Making a bootstrap see the offset charge of three capacitively coupled Josephson junctions

Superconducting islands 1, 2 and 3 and the ground, 0, are joined by the junctions 1–3, 2–0 (area 2) and 3–0 (area 0.5). A junction of the default area, 1, has capacitance C and Josephson energy 1, in units of e²/2C. A further capacitance 2C joins each of 1–2 and 2–3. H = 4(n − g)ᵀc⁻¹(n − g) + V, where c is the capacitance matrix in units of C, nⱼ = −i ∂/∂φⱼ counts Cooper pairs, with no cut-off, the offset charges are g = (0.25, 0.25, 0.75), and
  V = −2 cos φ₂ − 0.5 cos φ₃ − cos(φ₁ − φ₃).
Bound the ground energy E₀.

Bounds, including those on the charging energy, ε and the shift, are rounded outwards (lower ones down, upper ones up). Gaps and percentages come from the printed numbers.

Here c = [3, −2, −1; −2, 6, −2; −1, −2, 3.5], so the charging energy at g = 0 is (68n₁² + 72n₁n₂ + 80n₁n₃ + 38n₂² + 64n₂n₃ + 56n₃²)/23. With the offsets it is (544n₁² + 576n₁n₂ + 640n₁n₃ + 304n₂² + 512n₂n₃ + 448n₃² − 896n₁ − 680n₂ − 960n₃ + 557)/184. With uⱼ = exp(iφⱼ), n − g has the same commutators as n, so squares alone can't prove more than the ground energy at g = 0. But charges are integers, which makes each of these products P nonnegative:
  n₁(n₁ − 1), n₂(n₂ − 1), n₃(n₃ − 1), (n₁ + n₂)(n₁ + n₂ − 1), (n₁ + n₃ − 1)(n₁ + n₃ − 2), (n₂ + n₃ − 1)(n₂ + n₃ − 2), (n₁ − n₃)(n₁ − n₃ + 1), (n₁ − n₂)(n₁ − n₂ − 1), (n₂ − n₃)(n₂ − n₃ + 1), (n₁ + n₂ + n₃ − 1)(n₁ + n₂ + n₃ − 2)

Subtracting
  0.2n₁(n₁ − 1)
leaves the charging energy (2536n₁² + 2880n₁n₂ + 3200n₁n₃ + 1520n₂² + 2560n₂n₃ + 2240n₃² − 4296n₁ − 3400n₂ − 4800n₃ + 2785)/920, which is at least 0.0352 for all real n. Its offset can only raise the energy, so E₀ ≥ 0.0352 + min ε, where ε is the local energy of any exp F under (317n₁² + 360n₁n₂ + 400n₁n₃ + 190n₂² + 320n₂n₃ + 280n₃²)/115 + V. Take
  F = 0.6 cos φ₂ + 0.14 cos φ₃ + 0.41 cos(φ₁ − φ₃)
  ∂₁F = −0.41 sin(φ₁ − φ₃)
  ∂₂F = −0.6 sin φ₂
  ∂₃F = −0.14 sin φ₃ + 0.41 sin(φ₁ − φ₃)
  ε = (−1070037 − 91840 cos φ₁ − 2320000 cos φ₂ − 366000 cos φ₃ − 684600 cos(φ₁ − φ₃) + 684000 cos 2φ₂ + 268800 cos(φ₂ + φ₃) − 268800 cos(φ₂ − φ₃) + 54880 cos 2φ₃ + 98400 cos(φ₁ + φ₂ − φ₃) + 91840 cos(φ₁ − 2φ₃) − 98400 cos(φ₁ − φ₂ − φ₃) + 331157 cos(2φ₁ − 2φ₃))/2300000
A sum of squares proves ε ≥ −1.65, so E₀ ≥ −1.6148. On the charge states (0, −1, 1), (0, 0, 1), (0, 1, 0), (0, 1, 1), (1, 0, 0), (1, 1, 0),
  H = [517/184, −1, 0, 0, 0, 0; −1, 45/184, 0, −1, −0.5, 0; 0, 0, 181/184, −0.25, 0, 0; 0, −1, −0.25, 181/184, 0, −0.5; 0, −0.5, 0, 0, 205/184, −1; 0, 0, 0, −0.5, −1, 405/184],
and the vector (0.27, 1, 0.09, 0.62, 0.37, 0.22) gives E₀ ≤ −0.83.

Level L imposes ⟨O†O⟩ ≥ 0 on products of up to L of V's exponentials, or up to L − 1 and one charge, and ⟨O†PO⟩ ≥ 0 on products of up to L − 1. The duals are checked exactly. The gap is the distance to the best upper bound, relative to the shift E₀(g) − E₀(0) ≈ 0.0781.

L | free moments | lower bound without P | with P | gap | seconds
1 | 30 | −1.499 | −1.484 | 5.2 | 0.06
2 | 238 | −1.18810 | −1.12094 | 0.59 | 3

A trial state with all |nⱼ| ≤ 9 gives E₀ ≤ −1.075. At g = 0, the last bound without P and a similar trial state put E₀(0) in [−1.18810, −1.15389], so the shift lies in [0.0329, 0.1131]. At level 2 the heaviest term with P is about 0.49 O†PO, with P = n₁(n₁ − 1) and O ≈ 1 − 0.1u₂ + 0.1u₃ − 0.1u₃⁻¹ + 0.1u₂⁻¹ − 0.1u₁u₃⁻¹ − 0.2u₁⁻¹u₃, rounded to tenths and without any smaller terms.

kept at level 2 (selected cases) | lower bound | part of the full gain
no P | −1.18810 | 0%
only ⟨P⟩ ≥ 0 | −1.17737 | 16.0%
only single islands' P | −1.12727 | 90.6%
only P = n₁(n₁ − 1) | −1.14095 | 70.2%
only P = n₂(n₂ − 1) | −1.18321 | 7.3%
only P = n₃(n₃ − 1) | −1.15665 | 46.8%
only P = (n₁ + n₂)(n₁ + n₂ − 1) | −1.18090 | 10.7%
only P = (n₁ + n₃ − 1)(n₁ + n₃ − 2) | −1.18810 | 0%
only P = (n₂ + n₃ − 1)(n₂ + n₃ − 2) | −1.18810 | 0%
only P = (n₁ + n₂ + n₃ − 1)(n₁ + n₂ + n₃ − 2) | −1.17769 | 15.5%
everything | −1.12094 | 100%

The last optimum without P has ⟨n⟩ = g, and its least ⟨P⟩ is ⟨n₁(n₁ − 1)⟩ = −0.070, which no integer charge allows.

As the first offset varies, with the products P shifted to follow it:

g₁ | E₀, from level 2 and a trial state
0 | [−1.139, −1.098]
0.2 | [−1.138, −1.091]
0.4 | [−1.049, −1.010]
0.6 | [−0.986, −0.938]
0.8 | [−1.069, −1.014]